Bose–Hubbard model on the maple-leaf lattice at fixed chemical potential: moment bootstrap

Each site of the infinite maple-leaf lattice (the 3.3.3.3.6 tiling, whose bonds form disjoint hexagons, disjoint triangles and dimers) holds any number of bosons, n = b†b. A site has 2 hexagon bonds, 2 triangle bonds and 1 dimer bond.
H = −Σ_hexagon (b_i†b_j + h.c.) − ½ Σ_triangle (b_i†b_j + h.c.) − 2 Σ_dimer (b_i†b_j + h.c.) + 20 Σ n_i(n_i − 1) − 40 Σ n_i.
Bound e, the lowest energy per site over all particle numbers.

Bounds and proved ranges are rounded outwards (lower ends down, upper ends up). Gaps come from the rounded bounds.

For a first lower bound, dropping (b_i − b_j)†(b_i − b_j) ≥ 0 from every bond leaves 20n(n − 1) − 45n on each site. For n = 0, 1, 2, … this convex function starts 0, −45, −50, −15, 60, so e ≥ −50.

Trial states give the upper bounds −43.19 from a mean-field product with ⟨n⟩ = 1.55 and |⟨b⟩| = 0.89; −43.40 from a product of clusters of 4 sites.

The bootstrap works with the moments of a large periodic lattice's ground state, which stays a ground state when averaged over the space group, complex conjugation and the global phase. Let 1 be a neighbour of site 0 across a hexagon bond, 2 be a neighbour across a triangle bond and 3 be a neighbour across a dimer bond, and average over the choices. Then
e = −40⟨n⟩ + 20⟨b†²b²⟩ − 2⟨b₀†b₁⟩ − ⟨b₀†b₂⟩ − 2⟨b₀†b₃⟩.
Minimizing this under constraints that the ground state obeys gives a lower bound. For any operators O, the matrix ⟨O†O′⟩ is positive (positivity), and ⟨[H, O]⟩ = 0 (stationarity). As no O can lower the energy, the matrix G(O, O′) = ½⟨O†[H, O′] + O′†[H, O]⟩ is positive too (stability). For example,
G(b, b) = 40⟨n⟩ − 40⟨b†²b²⟩ + 2⟨b₀†b₁⟩ + ⟨b₀†b₂⟩ + 2⟨b₀†b₃⟩
G(b†, b†) = −40 + 40⟨n⟩ + 40⟨b†²b²⟩ − 2⟨b₀†b₁⟩ − ⟨b₀†b₂⟩ − 2⟨b₀†b₃⟩
G(n, n) = 2⟨b₀†b₁⟩ + ⟨b₀†b₂⟩ + 2⟨b₀†b₃⟩
G(b², b²) = 40⟨b†²b²⟩ − 80⟨b†³b³⟩ + 4⟨b₀†²b₀b₁⟩ + 2⟨b₀†²b₀b₂⟩ + 4⟨b₀†²b₀b₃⟩
G(b†b², b†b²) = −80⟨b†³b³⟩ − 40⟨b†⁴b⁴⟩ + 4⟨b₀†²b₀b₁⟩ + 2⟨b₀†²b₀b₂⟩ + 4⟨b₀†²b₀b₃⟩ + 2⟨b₀†³b₀²b₁⟩ + ⟨b₀†³b₀²b₂⟩ + 2⟨b₀†³b₀²b₃⟩
G(b†², b†²) = −80 + 320⟨n⟩ + 440⟨b†²b²⟩ + 80⟨b†³b³⟩ − 8⟨b₀†b₁⟩ − 4⟨b₀†b₂⟩ − 8⟨b₀†b₃⟩ − 4⟨b₀†²b₀b₁⟩ − 2⟨b₀†²b₀b₂⟩ − 4⟨b₀†²b₀b₃⟩
G(b, b†b²) = −40⟨b†³b³⟩ + 2⟨b₀†²b₀b₁⟩ + ⟨b₀†²b₀b₂⟩ + 2⟨b₀†²b₀b₃⟩

The first rung is positivity for the operators 1, b₀², b₀³, and b, b† and n on site 0 and its 5 neighbours. Later rungs add stationarity and stability, which grow with the moments in use, and these groups of operators with their adjoints (not counting any that the first rung has):
hops (10 operators): b_i†b_j, n_j on bonds at site 0
far (48 operators): b within three steps
cubics (52 operators): b_i, n_i b_i, n_i b_j, b_i†b_j² on the hops' bonds
pairs (21 operators): b_i², b_i b_j there
quartics (31 operators): b_i†²b_i², b_i†²b_i b_j, n_i n_j there
integers: ⟨O†(n₀ − m)(n₀ − m − 1)O′⟩ is positive, for m = 0…3 and O of degree 2 or less
Each dual certificate is checked in interval arithmetic. Its residual is controlled by a priori bounds ⟨b†ᵏbᵏ⟩ ≤ 2.2, 2.4, 1.7, 0.41, … for k = 1, 2, …, which follow from G(bᵏ, bᵏ) ≥ 0.

Each row keeps the earlier constraints. Where there was a choice, the first column shows the gap that each candidate would leave, and the best was taken. Gaps to −43.40 are relative to the size of the best trial state's hopping energy, which is 4.14.
gap if added | added | moments | largest matrix | e ≥ | gap | seconds (other candidates excluded)
– | first rung | 19 | 7 | −52.82 | 228% | 0.04
– | stationarity and stability | 42 | 7 | −52.82 | 228% | 0.02
hops 82%, far 228%, cubics 104%, pairs 228%, quartics 91%, integers 158% | hops | 113 | 17 | −46.81 | 82% | 0.04
far 82%, cubics 70%, pairs 75%, quartics 22%, integers 62% | quartics | 843 | 48 | −44.30 | 22% | 1
far 22%, cubics 21%, pairs 22%, integers 18% | integers | 843 | 48 | −44.15 | 18% | 1
far 18%, cubics 17%, pairs 18% | cubics | 2227 | 48 | −44.12 | 17% | 10
far 14%, pairs 17% | far | 4377 | 56 | −43.99 | 14% | 62
– | pairs | 4377 | 56 | −43.99 | 14% | 68
The last rung has 578 stationarity equations. Its gap is 50% without stability, 40%* without quartics, 21% without hops, 19% without integers, 18% without cubics, 17% without far and still 14% without stationarity or without pairs. An asterisk means that the solver stalled short of the optimum, and the entry is the best that was certified with those constraints or some of them.

Some optimal moments of the first and last rungs follow. They are uncertified, and quantities at an optimum use their unrounded values. Extremizing a moment on the last rung, with the energy held below the best trial state's, proves a range for it. A dash marks a first-rung moment that isn't in e, or a range that wasn't calculated.
moment | first rung | last rung | proved range
⟨n⟩ | 1.63 | 1.58 | 1.35 to 1.79
⟨b†²b²⟩ | 1.02 | 1.20 | 0.73 to 1.61
⟨b₀†b₁⟩ | 1.63 | 0.89 | 0.51 to 1.04
⟨b₀†b₂⟩ | 1.625 | 0.851 | –
⟨b₀†b₃⟩ | 1.625 | 0.992 | –
⟨n₀n₁⟩ | – | 2.453 | –
⟨b†³b³⟩ | – | 0.085 | –
At the last optimum, G(b, b†b²)² ≤ G(b, b) G(b†b², b†b²) reads 1.78² ≤ 20.0 × 3.55. The density is strictly between 1 and 2, which excludes a Mott insulator of integer filling. In all, −43.99 ≤ e ≤ −43.40. Fitted to the last rung's moments, the operator A ≈ b₀ + 2.49n₀b₀ − 1.17 Σ_hexagon b_j − 0.77 Σ_triangle b_j − 2.15 Σ_dimer b_j + 0.55n₀ Σ_hexagon b_j + 0.42n₀ Σ_triangle b_j + 0.94n₀ Σ_dimer b_j − 0.42 Σ_hexagon n_j b_j − 0.26 Σ_triangle n_j b_j − 0.47 Σ_dimer n_j b_j has ⟨A†A⟩ = 0.12 before rounding, against 1.6 for its first term alone, so its square is a nearly tight constraint.

With stationarity, stability, hops, quartics and integers added, at other chemical potentials:
coefficient of Σ n | e ≥ | trial state's e | ⟨n⟩
−20 | −20.44 | −20.31 | 0.987 to 1.015
−30 | −30.59 | −30.31 | 0.99 to 1.29
−50 | −62.04 | −60.95 | 1.68 to 2.07
−60 | −81.81 | −80.91 | 1.89 to 2.21